Temple and Schur bounds for Fe₃ as a sulfide-bridged linear trimer

Sites 1, 3 are Fe²⁺ (s = 2); site 2 is Fe³⁺ (s = 5/2). H = Σ J Sᵢ·Sⱼ over 3 bonds (model values, cm⁻¹):
J = 200 on 2–3
J = 180 on 1–2
J = 100 on 1–3
Bound E(S), the lowest energy of total spin S, and find the ground state's spin.

Bounds are rounded outwards (lower ones down, upper ones up), and the squared elements w and the terms of Schur's sum are rounded up. Errors and differences come from the printed numbers.

With S(…) summing spins, H is H₀ = 100 S₁·S₃ + 180 S(1,3)·S₂ plus V = 20 S₂·S₃. If S(1,3) has spin a, H₀ has Kambe's levels ε = −40 a(a+1) + 90 S(S+1) − 1387.5. Also 20 S₂·S₃ ≥ −20×2×(5/2 + 1) = −140.

By Weyl, a sector's nth level is at least its nth ε − 140; ρ is this bound for n = 2. Its first Kambe state has ⟨H⟩ = η ≥ E, where each bond of V adds J × projection factors × the dot product of the groups it joins. V's squared elements w to other states follow from 6j symbols, and only nonzero ones are listed. Temple gives E ≥ η − Σw/(ρ − η) if η < ρ. The Schur complement gives E ≥ L if L < ρ and Σ w/(ε − 140 − L) ≤ η − L.

S = 3/2, 4 multiplets: a = 4 at ε = −1850, 3 at −1530, 2 at −1290, 1 at −1130.
  η = −1850 + 20×(1/2)×(−25/2) = −1975, and ρ = −1670.
  To a = 3 at −1530: w = 20²×135/112 < 482.2
  Temple: E ≥ −1975 − 482.2/305 ≥ −1976.59.
  Schur: L = −1976.58 works, as 482.2/306.58 ≤ 1.573 ≤ 1.58.

S = 1/2, 2 multiplets: a = 3 at ε = −1800, 2 at −1560.
  η = −1800 + 20×(1/2)×(−10) = −1900, and ρ = −1700.
  To a = 2 at −1560: w = 20²×1 = 400
  Temple: E ≥ −1900 − 400/200 ≥ −1902.00.
  Schur: L = −1901.99 works, as 400/201.99 ≤ 1.981 ≤ 1.99.

Diagonalization certifies −1976.34296 ≤ E(3/2) ≤ −1976.34295. Errors from that upper end, relative to η − E ≈ −1975 + 1976.34295 = 1.34295, with Schur and Ritz keeping the lowest Kambe states exactly:
  Weyl: ≥ −1990 (1017%)
  Temple: ≥ −1976.59 (18%)
  1 state: ≥ −1976.58 (18%), ≤ −1975 (100%)
  2 states: ≥ −1976.3443 (0.10%), ≤ −1976.3343 (0.64%)
  3 states: ≥ −1976.34297 (<0.01%), ≤ −1976.34291 (<0.01%)
Second-order perturbation theory, −1975 − 482.2/320 ≈ −1976.51, is too low by 12% of η − E.

For other spins Weyl gives E(5/2) ≥ −1540 from a = 4, E(7/2) ≥ −910 from a = 4, E(9/2) ≥ −100 from a = 4, and no less for the rest. So S = 3/2 is lowest, by between −1901.99 + 1976.34295 = 74.35295 and −1900 + 1976.34296 = 76.34296 cm⁻¹.